The critical coupling of a confined well in three dimensions

A particle in three dimensions is kept in r < 1, with ∂ψ/∂n = −4ψ at r = 1. It has H = p² − λv, with ħ = 1 and v = (1 − r)². Enclose the coupling λ₁ above which it has a negative level.

Bounds are rounded outwards (lower ones down, upper ones up), and β is rounded up. Gaps and percentages come from the rounded numbers as printed.

The lowest state f is radial. Here ∇²f = f″ + 2f′/r, with weight r². The wall sets f′(1) = −4f(1). Let G invert f ↦ −∇²f; here Grⁿ = ((n + 6)/4 − rⁿ⁺²)/((n + 2)(n + 3)). Then 1/λ₁ is the top eigenvalue of the positive Birman–Schwinger operator K = Gv. The trace of K is (Gv)(0) = 1/4 − 7/24 + 1/10 = 7/120, so λ₁ ≥ 120/7 > 17.14.

For f > 0 and g = Kf, −∇²g = vf, so Barta's inequality and the Rayleigh quotient of g give inf f/g ≤ λ₁ ≤ ∫vfg/∫vg². Integrals use ∫rⁿ = 1/(n + 3) with the weight.

With f = 1, vf = 1 − 2r + r² and g = (1/120)h, where h = 7 − 20r² + 20r³ − 6r⁴.
  (7 − 20r² + 20r³ − 6r⁴)(f/g − 17) = 1 + 340r² − 340r³ + 102r⁴ = 85r²(r − 2)² + 17r⁴ + 1 ≥ 0
  ∫vfh = 7/3 − 7/2 − 13/5 + 10 − 66/7 + 4 − 2/3 = 29/210
  ∫vh² = 49/3 − 49/2 − 231/5 + 140 − 524/7 − 144 + 284 − 232 + 1156/11 − 26 + 36/13 = 19109/30030
So λ₁ ≥ 17 and λ₁ ≤ 120·(29/210)/(19109/30030) < 26.05.

By the trace, K's other eigenvalues are at most 7/120 − 19109/497640 ≤ 0.02 = β. This f has ∫vf² = 1/3 − 1/2 + 1/5 = 1/30, and Temple's inequality for K gives λ₁ ≥ (∫vfg − β∫vf²)/(∫vg² − β∫vfg) = (29/25200 − 0.02·(1/30))/(19109/432432000 − 0.02·(29/25200)) > 22.86.

So 22.86 ≤ λ₁ ≤ 26.05, a gap of 12% of λ₁ itself. Numerically (uncertified) λ₁ ≈ 25.522. On the same scale the lower bounds 17.14, 17.00 and 22.86 miss it by 33%, 33% and 10%, and the upper by 2.1%.